Gap of an XYZ ferromagnet at its factorizing field on the kagome lattice

Spins ½ sit on the kagome lattice (each site has 4 neighbours). H sums a term h over the bonds: P + 2Q, where P projects on |↑↑⟩ − 2|↓↓⟩ and Q on the singlet. Bound the least nonzero level Δ in the limit of large tori.

All bounds are rounded outwards (lower ones down, upper ones up). The percentage width comes from the printed bounds.

In Pauli matrices, h = 3/4 − (7/10)XX′ − (3/10)YY′ − (1/4)ZZ′ − (3/20)(Z + Z′). The two uniform products of |↑⟩ ± (√2/2)|↓⟩ have zero energy, and overlap by 1/3 per site.

Upper bounds. Call one ground state's spin 0 and the orthogonal spin 1. Then h gives 01 the energy 7/5 and 11 the energy 1/5, with amplitude −3/5 for 01 ↔ 10 and −√2/5 for 01 ↔ 11. Waves of a few flips become orthogonal to both ground states on large tori. One flip spread evenly over all sites costs 4 × 4/5 = 16/5. The normalized uniform waves of one flip and two on bonds have the matrix [[16/5,−4/5], [−4/5,37/5]], whose lowest level gives Δ ≤ 3.06. Bloch waves of all configurations within 1, 2 moves of one flip (9, 35 per cell, 0.05 s) give 3.06, 3.03, and 95.0% of the best one's weight is on single flips. Allowing up to 5 moves gains nothing in the first 3 digits.

Lower bounds come from H² ≥ γH. In H², products of disjoint bonds are ≥ 0, and adjacent ones obey {h,h′} ≥ −c(h + h′), with c set by the worse parity sector of three spins:
on ↓↑↑, ↑↓↑, ↑↑↓, ↓↓↓: h + h′ = [[6,−5,0,−2], [−5,10,−5,0], [0,−5,6,−2], [−2,0,−2,8]]/5, {h,h′} = [[10,−30,29,−18], [−30,50,−30,20], [29,−30,10,−18], [−18,20,−18,32]]/25, c = 19/30
Also h ≤ h² ≤ 2h. So each bond is left with γ = 1 − 6 × 19/30 ≈ −2.8, which proves nothing.

Knabe's argument squares the star of bonds at each site, which counts each adjacent pair once and each h² twice. The star of 4 has gap ≥ 0.909 (a root of 25x⁴ − 360x³ + 1697x² − 2874x + 1464). Then each bond is left with γ = 0.909 + 0.909 − 2 ≈ −0.18, which proves nothing.
The triangles of bonds have gap 7/5. Square each instead, correct the count of h², and pay c for the adjacent pairs left over. Then each bond is left with γ = 1 × 7/5 − 4 × 19/30 ≈ −1.1, which proves nothing.

A semidefinite program instead splits H² − γH, sharing out its nearby products and each P and Q among clusters so that every cluster's operator is ≥ 0:
clusters added | shapes so far | unknown weights | Δ ≥ | seconds
three connected sites | 2 | 4 | 0.360 | 0.02
a site with its neighbours and all their mutual bonds | 3 | 13 | 1.32 | 0.06
loops of 3 and 6 sites | 4 | 18 | 1.36 | 0.1
all connected sets of 4 | 7 | 40 | 1.45 | 0.2
all connected sets of 5 | 15 | 137 | 1.88 | 0.4
two loops with a common bond, up to 7 sites | 16 | 163 | 2.41 | 0.7
Without the products of disjoint bonds, the last row would give 1.05.

So 2.41 ≤ Δ ≤ 3.03, a width of 20% of the upper bound.